LiH³⁺ at a bond length of 5, lowest δ state: finding a lower bound with a short, complete proof

An electron moves around two fixed nuclei on the z axis: A, of charge 3, at z = −2.5, and B, of charge 1, at z = 2.5. Its distances are a from A and b from B. E is the lowest level with angular momentum 2 about the z axis. In atomic units, without the constant Coulomb energy between A and B,
  H = −∇²/2 + V, with V = −3/a − 1/b.
A large variational calculation gives a computed E, which guides the searches but is not used in the proofs. The task is to prove a lower bound without a basis set, and to find an upper bound.

The configurations are |a − b| ≤ 5 ≤ a + b. Let c = (a² + b² − 25)/(2ab), the cosine of the angle between the directions to A and B. The lowest state is unique and has no nodes beyond those that its symmetry forces, so it is χ times a function of a and b, where χ = (x + iy)². As ∇²χ = 0, ∇²(χf) = χΔf, where Δf = ∇²f + 2∇χ·∇f/χ. Then
  |∇a|² = 1, |∇b|² = 1, ∇a·∇b = c, Δa = 6/a, Δb = 6/b.

The local energy of φ = χ exp(−S) is
  W = Hφ/φ = V + ΔS/2 − |∇S|²/2.
For any state ψ of this form, integration by parts gives ⟨ψ|H − W|ψ⟩ = ∫|∇ψ − ψ∇φ/φ|²/2 ≥ 0, so E ≥ inf W (Barta's inequality). Here S must be finite inside the region. It may have cusps, but no kink across a surface, which would add a delta function to W. To be checked by hand, the proof must be short, so allow at most 20 terms in the numerator of W minus a constant, as one fraction in a and b. Limits are for ε → 0⁺. Proved bounds are rounded outwards, the window comes from the printed bounds, and its percentage is rounded up.

A beam search adds simple terms to S one at a time, within that limit, with constants sized from the variational calculation. At each step it keeps up to three forms of S, judged by their gap to the computed E and the length of the numerator, and in all it tries about 30. The steps below retrace the winning form, and show in hindsight that all but the last fall short of the final bound. Each new term is compared with others that are picked afterwards, from those that do clearly worse, or from the best few of those that are too long for the search.

Start with S = αa + βb, for which
  W = 3(α − 1)/a + (3β − 1)/b − α²/2 − β²/2 − αβc.
A search over simple configurations finds a few that bound inf W from above.
  At a = ε, b = 5 + ε (at A), εW tends to C₁ = 3α − 3, which must not be negative.
  At a = 7, b = 2 (on the axis, on the side of B), W is W₁ = −α²/2 − αβ − β²/2 + 3α/7 + 3β/2 − 13/14.
So inf W ≤ W₁ + 5C₁/14 = −α²/2 − αβ − β²/2 + 3α/2 + 3β/2 − 2 = −7/8 − (2α + 2β − 3)²/8. Whatever the coefficients, that is at most −0.87.

Some candidates for a term γf, with all the coefficients optimized (computed):
  f | terms in the numerator | best γ | inf W
  ln(10 + ab) | 20 | 1.7 | −0.728
  ln(20 + (a − b)²) | 28 | −0.57 | −0.695
  ln(8 − a + b) | 15 | 1.7 | −0.683
  ln(30 + a²) | 18 | no gain (meaning under about 1% of what is left to gain)
  b/(5 + a) | 21 | −2.6 | −0.815
  (a − b)² | 15 | −0.015 | −0.692
The winning form has f = ln(8 − a + b), for which Δf = −6/(a(8 − a + b)) + 6/(b(8 − a + b)) + 2(c − 1)/(8 − a + b)², so that S = αa + βb + γ ln(8 − a + b).
The optimum has α ≈ 1.15, β ≈ −0.0515 and γ ≈ 1.67. To leave room to round the coefficients, aim for E ≥ −0.684. No short proof of that is found, so settle for E ≥ −0.685.

Round the coefficients to fractions one at a time, optimizing the rest again. Repeat with larger denominators, and keep the shortest proof found. With S = 23a/20 − b/20 + 17 ln(8 − a + b)/10,
  ∂S/∂a = 23/20 − 17/(10(8 − a + b)) = (150 − 23a + 23b)/(20(8 − a + b))
  ∂S/∂b = 17/(10(8 − a + b)) − 1/20 = (26 + a − b)/(20(8 − a + b))
  ΔS = 69/(10a) − 3/(10b) − 51/(5a(8 − a + b)) + 51/(5b(8 − a + b)) + 17(c − 1)/(5(8 − a + b)²)
Multiply W + 0.685 by D = 800ab(8 − a + b)², which is positive, one part at a time:
  D(V + 0.685) = −51200a − 153600b + 12800a² + 60672ab − 38400b² − 800a³ − 9568a²b + 12768ab² − 2400b³ + 548a³b − 1096a²b² + 548ab³
  DΔS/2 = −17000 + 24960a + 144000b − 1480a² − 39280ab + 40760b² − 120a³ + 3000a²b − 5640ab² + 2760b³
  D|∇S|²/2 = ab(150 − 23a + 23b)² + (150 − 23a + 23b)(26 + a − b)(−25 + a² + b²) + ab(26 + a − b)²
    = −97500 + 11200a − 11200b + 4475a² + 22026ab + 4475b² − 448a³ − 6400a²b + 6400ab² + 448b³ − 23a⁴ + 576a³b − 1106a²b² + 576ab³ − 23b⁴
  N = D(W + 0.685) = 80500 − 37440a + 1600b + 6845a² − 634ab − 2115b² − 472a³ − 168a²b + 728ab² − 88b³ + 23a⁴ − 28a³b + 10a²b² − 28ab³ + 23b⁴
Put a = 5 − 5v + w and b = 5v + w, with 0 ≤ v ≤ 1 and w ≥ 0. Then
  N = 19800 − 81900v − 2160w + 235100v² − 14400vw + 576w² − 204000v³ − 24000v²w + 3840vw² + 70000v⁴ + 6400v²w²
Rounding each coefficient down gives N ≥ 4Q, where
  Q = 4950 − 20475v − 540w + 58750v² − 3600vw + 144w² − 51000v³ − 6000v²w + 960vw² + 17500v⁴ + 1600v²w²
    Its terms come closest to cancelling near v = 1, w = 1.9, so try simple squares, including some that are small there, and choose among them by linear programming:
    = 4000(1 − 3v + 2v²)² + 6(2 − w)²(24 + 151v) + 45v²(11 − 6w)² + 2(1 − v)²(35 + 18w + 750v² + 48vw + 48v²w + 10vw² + 24v³w + 10v²w² + 5v³w²) + (1 − v²)(265 + 48v³w + 10v³w²) + 39 + 41v + 34vw²
In the final forms, every term is a product of squares and of factors that are nonnegative in the allowed ranges, so W ≥ −0.685 everywhere, and E ≥ −0.685.

For an upper bound, try ψ = χP exp(−S), with S = α(a + b) and P a polynomial. With the parameters optimized (computed), a constant polynomial gives −0.58677. Add up to three more terms, one at a time, for as long as each closes at least 5% of the gap to the computed E and leaves the working short.
For the first of them, 13 candidates are tried. The best, and a few of those that do clearly worse, would give:
  b³: −0.66388
  b⁴: −0.67214
  (a − b)²: −0.59005
  (a − b)³: −0.61918
  (a + b)²: −0.58688
Keep b⁴.
The other 12 are tried for the next term, and are listed in the same way:
  a: −0.67260
  b²: −0.67236
  b³: −0.67284
  (a + b)²: −0.67285
  ab: −0.67293
Keep ab.
The other 11 are tried for the next term, and are listed in the same way:
  (a − b)³: −0.67376
  a: −0.67298
  a²: −0.67294
Keep (a − b)³.

Take S = 6(a + b)/7 and P = 106 + b⁴ − 4ab − (a − b)³. By the variational principle E ≤ ⟨WP² + |∇P|²/2⟩/⟨P²⟩, where ⟨X⟩ is the mean of X with weight |χ|² exp(−2S). Here
  W = V + ΔS/2 − |∇S|²/2 = −3/(7a) + 11/(7b) − 36(1 + c)/49
  P² = 11236 − 848ab − 212a³ + 636a²b − 636ab² + 212b³ + 16a²b² + 212b⁴ + 8a⁴b − 24a³b² + 24a²b³ − 8ab⁴ + a⁶ − 6a⁵b + 15a⁴b² − 20a³b³ + 15a²b⁴ − 14ab⁵ + b⁶ − 2a³b⁴ + 6a²b⁵ − 6ab⁶ + 2b⁷ + b⁸
  |∇P|²/2 = 8a² + 8b² + 12a³(c − 1) + 36a²b(1 − c) + 36ab²(c − 1) + 16abc + 12b³(1 − c) + 9a⁴(1 − c) + 36a³b(c − 1) + 54a²b²(1 − c) + 4ab³(9c − 13) + b⁴(9 − 25c) + 12a²b³(1 − c) + 24ab⁴(c − 1) + 12b⁵(1 − c) + 8b⁶
Put a = 2.5(λ + μ) and b = 2.5(λ − μ). The volume element times |χ|² is proportional to (1 − μ²)²(λ² − 1)²(λ² − μ²), with μ from −1 to 1 and λ from 1 to ∞. Every integrand is then a polynomial times exp(−kλ), and the integrals Aₙ of λⁿ exp(−kλ) obey Aₙ = A₀ + nAₙ₋₁/k.
With the exact means, ⟨P²⟩ ≈ 238688 and ⟨WP² + |∇P|²/2⟩ ≈ −160774, which proves E ≤ −0.67357.

Together, −0.685 ≤ E ≤ −0.67357, a window of 0.01143. The continuum for this symmetry starts at 0, so the state is bound, and the window is at most 1.7% of its binding energy.